A separable force with a repulsive part

(a) An s wave u(r), with u(0) = 0, has the energy ∫u′² − g(∫Au)² + h(∫Bu)², where A = e^(−r), B = e^(−2r), g = 60 and h = 12. Enclose its lowest energy E₀.
(b) As in (a), with h = 200.

Bounds are rounded outwards (lower ones down, upper ones up), and the test's values are rounded towards 1. Gaps and percentages come from the rounded numbers as printed.

(a) Dropping both positive terms, E₀ ≥ −g∫A² = −60(1/2) = −30. To keep the kinetic energy, let [·, ·] be the form of the inverse of κ² − d²/dr², so that [e^(−ar), e^(−br)] = 1/((a + b)(a + κ)(b + κ)). By Cauchy–Schwarz, E₀ ≥ −κ² exactly when g([A, A] − [A, B]²/(1/h + [B, B])) ≤ 1.

Without the repulsion, κ = 5 passes, as g[A, A] = 60(1/72) = 5/6 ≤ 1. So E₀ ≥ −25.

At κ = 9/2, [A, A] = 2/121, [A, B] = 4/429 and [B, B] = 1/169. The test gives 60(2/121 − (4/429)²/(181/2028)) ≤ 0.934, so E₀ ≥ −81/4.

At κ = 4, [A, A] = 1/50, [A, B] = 1/90 and [B, B] = 1/144. The test gives 60(1/50 − (1/90)²/(13/144)) ≥ 1.11, so E₀ < −16.

So −20.3 ≤ E₀ ≤ −16.0, a gap of 23% of the binding energy. Numerically (uncertified) E₀ ≈ −18.52. On the same scale the lower bounds −30.0, −25.0 and −20.3 miss it by 62%, 35% and 9.6%, and the upper by 14%.

(b) Dropping both positive terms, E₀ ≥ −g∫A² = −60(1/2) = −30.

Without the repulsion, κ = 5 passes, as g[A, A] = 60(1/72) = 5/6 ≤ 1. So E₀ ≥ −25.

At κ = 7/3, [A, A] = 9/200, [A, B] = 3/130 and [B, B] = 9/676. The test gives 60(9/200 − (3/130)²/(619/33800)) ≤ 0.956, so E₀ ≥ −49/9.

At κ = 11/5, [A, A] = 25/512, [A, B] = 25/1008 and [B, B] = 25/1764. The test gives 60(25/512 − (25/1008)²/(1691/88200)) ≥ 1.0046, so E₀ < −121/25.

So −5.45 ≤ E₀ ≤ −4.84, a gap of 12% of the binding energy. Numerically (uncertified) E₀ ≈ −4.893. On the same scale the lower bounds −30.00, −25.00 and −5.45 miss it by 513%, 411% and 11%, and the upper by 1.1%.